A particle in a floor plan of ten rectangles

· A · · · ·
· B C · · ·
D E F G H I
· · · J · ·

The columns are 4, 2, 3, 1, 2 and 1 wide, and the rows, from the top, 2, 1, 1 and 2 high. Bound the lowest eigenvalue λ of the continuum −∇² in the lettered region, with ψ = 0 on its walls. Then bound the probabilities of some well-occupied rectangles.

Bounds, including those on probabilities, are rounded outwards (lower ones down, upper ones up). Gaps and the probabilities' ranges come from the printed bounds.

Enlarging the region lowers λ, so the enclosing 13×6 box gives λ ≥ π²(1/169 + 1/36) ≥ 0.3325. Rounding it into a disc of the same area 24 also lowers it (Faber–Krahn), so λ ≥ 2.4048²π/24 ≥ 0.7570. Along a wall-to-wall chord of length ℓ, the kinetic energy is at least π²/ℓ² per unit probability. Summed over the axis-parallel chords through a point, 1/ℓ² is 1/169 + 1/16 = 185/2704 in E; 1/25 + 1/16 = 41/400 in B; 1/169 + 1/9 = 178/1521 in G; 1/169 + 1/4 = 173/676 in F; 1/25 + 1/4 = 29/100 in C; 1/16 + 1/4 = 5/16 in A; and no less in D, H, I and J. So λ ≥ 185π²/2704 ≥ 0.6752.

The inscribed 5×2 rectangle BCEF gives λ ≤ 29π²/100 ≤ 2.863. A better trial state mixes the normalized ground states of two rectangles, each extended by zero: u₁ on BCEF (5×2, level 2.863) and u₂ on ABE (2×4, level 3.085). Where they overlap, (∫uᵢuⱼ, ∫∇uᵢ·∇uⱼ) is (0.273, 0.277) for u₁u₂. These are rounded to the safe side, and ψ = 5u₁ + 4u₂ has ∫ψ² ≥ 51.92 and ∫|∇ψ|² ≤ 132.015, so λ ≤ 2.543.

Hersch's method gives each shared edge its own number p, and adds p∫ψ² over that edge to the energy on one side and −p∫ψ² on the other, which changes nothing in total. Each rectangle then separates into intervals with these Robin coefficients at their ends (∞ at walls), and λ is at least the lowest rectangle's level. The table gives each interval's two coefficients and its ground state, with rounded constants and coordinates measured within the rectangle, and adds up the exact levels, each rounded down.

rectangle | x ends: ground state | y ends: ground state | level ≥
A | (∞, ∞): sin(πx/2) | (−0.7, ∞): sinh(0.570(2−y)) | 2.467 − 0.326 = 2.141
B | (∞, 0.7): sin(1.07x) | (0.4, 0.7): cos(0.995y − 0.38) | 1.153 + 0.990 = 2.143
C | (−0.7, ∞): sinh(0.676(3−x)) | (0.1, ∞): sin(1.63(1−y)) | −0.458 + 2.663 = 2.205
D | (∞, −2.7): sinh(2.70x) | (∞, ∞): sin(πy) | −7.290 + 9.869 = 2.579
E | (2.7, 0.3): sin(0.815x + 0.29) | (∞, −0.4): sin(1.26y) | 0.664 + 1.598 = 2.262
F | (−0.3, 1.9): sinh(0.119(3−x) + 0.063) | (∞, −0.1): sin(1.50y) | −0.015 + 2.263 = 2.248
G | (−1.9, 2.7): sinh(1.88(1−x) + 0.86) | (2.7, ∞): sin(2.41(1−y)) | −3.552 + 5.819 = 2.267
H | (−2.7, 2.8): sinh(2.70(2−x) + 2.0) | (∞, ∞): sin(πy) | −7.290 + 9.869 = 2.579
I | (−2.8, ∞): sinh(2.78(1−x)) | (∞, ∞): sin(πy) | −7.720 + 9.869 = 2.149
J | (∞, ∞): sin(πx) | (∞, −2.7): sinh(2.70y) | 9.869 − 7.290 = 2.579

Hence λ ≥ 2.141, set by A. Subdividing tightens this. Each row below uses the optimal p on its grid for the lower bound, and Rayleigh–Ritz with piecewise biquadratic functions for the upper one. Graded parts grow as 1:3:5:… from both ends.

parts per side | numbers p | functions | lower | upper | gap/upper | time
1 | 10 | 21 | 2.186 | 2.402 | 9.0% | 6 ms
2 equal | 60 | 121 | 2.239 | 2.365 | 5.3% | 10 ms
4 equal | 280 | 561 | 2.289 | 2.350 | 2.6% | 30 ms
8 equal | 1200 | 2401 | 2.317 | 2.345 | 1.2% | 0.1 s
8 graded | 1200 | 2401 | 2.329 | 2.343 | 0.60% | 0.2 s
16 graded | 4960 | 9921 | 2.3379 | 2.3415 | 0.15% | 0.8 s

The certificate's 2.141 closes 87% of the gap between Faber–Krahn's 0.7570 and the upper bound 2.3415.

Add a potential ±v where the ground state has probability P. As a trial state it gives λ(±v) ≤ λ ± vP, so with λ ≤ 2.3415, Hersch's lower bounds on λ(+v) and λ(−v) confine P.

place | v | λ(+v) ≥ | λ(−v) ≥ | proved range of P | best trial state
B | 0.5 | 2.5214 | 2.1213 | 35.9% to 44.1% | 40.1%
E | 0.5 | 2.4184 | 2.2390 | 15.3% to 20.5% | 17.9%
A | 0.2 | 2.3652 | 2.3006 | 11.8% to 20.5% | 16.0%
C | 0.5 | 2.3952 | 2.2557 | 10.7% to 17.2% | 13.7%